Temple and Schur bounds for Fe₃V as a sulfide-bridged chain

Site 1 is V³⁺ (s = 1); sites 2, 4 are Fe³⁺ (s = 5/2); site 3 is Fe²⁺ (s = 2). H = Σ J Sᵢ·Sⱼ over 3 bonds (model values, cm⁻¹):
J = 300 on 1–2, 2–3
J = 100 on 3–4
Bound E(S), the lowest energy of total spin S, and find the ground state's spin.

Bounds are rounded outwards (lower ones down, upper ones up), and the squared elements w and the terms of Schur's sum are rounded up. Errors and differences come from the printed numbers.

With S(…) summing spins, H is H₀ = 300 S(1,3)·S₂ plus V = 100 S₃·S₄. If S(1,3) and S(1,2,3) have spins a and b, H₀ has Kambe's levels ε = −150 a(a+1) + 150 b(b+1) − 1312.5. Also 100 S₃·S₄ ≥ −100×2×(5/2 + 1) = −700.

By Weyl, a sector's nth level is at least its nth ε − 700; ρ is this bound for n = 2. Its first Kambe state has ⟨H⟩ = η ≥ E, where each bond of V adds J × projection factors × the dot product of the groups it joins. V's squared elements w to other states follow from 6j symbols, and only nonzero ones are listed. Temple gives E ≥ η − Σw/(ρ − η) if η < ρ. The Schur complement gives E ≥ L if L < ρ and Σ w/(ε − 700 − L) ≤ η − L.

S = 2, 13 multiplets: (a, b) = (3, 1/2) at ε = −3000, (3, 3/2) at −2550, (2, 1/2) at −2100, (3, 5/2) at −1800, …
  η = −3000 + 100×(16/9)×(−7/4) = −29800/9, between −3311.2 and −3311.1, and ρ = −3250.
  To (3, 3/2) at −2550: w = 100²×560/81 < 69136
  To (2, 1/2) at −2100: w = 100²×343/162 < 21173
  To (2, 3/2) at −1650: w = 100²×28/81 < 3457
  Temple: E ≥ −3311.2 − 93766/61.1 ≥ −4846, worse than Weyl's −3700.
  Schur: L = −3563 works, as 69136/313 + 21173/763 + 3457/1213 ≤ 220.9 + 27.8 + 2.9 = 251.6 ≤ 251.8.

S = 1, 9 multiplets: (a, b) = (3, 3/2) at ε = −2550, (3, 5/2) at −1800, (2, 3/2) at −1650, (1, 3/2) at −1050, …
  η = −2550 + 100×(28/45)×(−21/4) = −8630/3, between −2876.7 and −2876.6, and ρ = −2500.
  To (3, 5/2) at −1800: w = 100²×56/25 = 22400
  To (2, 3/2) at −1650: w = 100²×3136/1125 < 27876
  To (2, 5/2) at −900: w = 100²×28/375 < 746.7
  Temple: E ≥ −2876.7 − 51022.7/376.6 ≥ −3013.
  Schur: L = −2970 works, as 22400/470 + 27876/620 + 746.7/1370 ≤ 47.7 + 45 + 0.6 = 93.3 ≤ 93.3.

S = 3, 14 multiplets: (a, b) = (3, 1/2) at ε = −3000, (3, 3/2) at −2550, (2, 1/2) at −2100, (3, 5/2) at −1800, …
  η = −3000 + 100×(16/9)×(5/4) = −25000/9, between −2777.8 and −2777.7, and ρ = −3250.
  To (3, 3/2) at −2550: w = 100²×800/81 < 98766
  To (2, 1/2) at −2100: w = 100²×175/162 < 10803
  To (2, 3/2) at −1650: w = 100²×40/81 < 4939
  Temple fails, as η ≥ ρ.
  Schur: L = −3412 works, as 98766/162 + 10803/612 + 4939/1062 ≤ 609.7 + 17.7 + 4.7 = 632.1 ≤ 634.2.

S = 4, 12 multiplets: (a, b) = (3, 3/2) at ε = −2550, (3, 5/2) at −1800, (2, 3/2) at −1650, (1, 3/2) at −1050, …
  η = −2550 + 100×(28/45)×(15/4) = −6950/3, between −2316.7 and −2316.6, and ρ = −2500.
  To (3, 5/2) at −1800: w = 100²×8 = 80000
  To (2, 3/2) at −1650: w = 100²×64/45 < 14223
  To (2, 5/2) at −900: w = 100²×4/15 < 2667
  Temple fails, as η ≥ ρ.
  Schur: L = −2721 works, as 80000/221 + 14223/371 + 2667/1121 ≤ 362 + 38.4 + 2.4 = 402.8 ≤ 404.3.

Diagonalization certifies −3434.731 ≤ E(2) ≤ −3434.730. Errors from that upper end, relative to η − E ≈ −3311.1 + 3434.73 = 123.63, with Schur and Ritz keeping the lowest Kambe states exactly:
  Weyl: ≥ −3700 (215%)
  Temple: ≥ −4846 (1142%)
  1 state: ≥ −3563 (104%), ≤ −3311.1 (100%)
  2 states: ≥ −3447 (9.9%), ≤ −3415 (16%)
  3 states: ≥ −3442.4 (6.2%), ≤ −3421 (11%)
  5 states: ≥ −3435.03 (0.24%), ≤ −3433.90 (0.67%)
  9 states: ≥ −3434.732 (<0.01%), ≤ −3434.723 (<0.01%)
Second-order perturbation theory, −3311.1 − 69136/450 − 21173/900 − 3457/1350 ≈ −3491, is too low by 46% of η − E.

For other spins Weyl gives E(0) ≥ −2500 from (3, 5/2), E(5) ≥ −2500 from (3, 5/2), E(6) ≥ −1450 from (3, 7/2), and no less for the rest. So S = 2 is lowest, by between −3412 + 3434.73 = 22.73 and −2876.6 + 3434.731 = 558.131 cm⁻¹.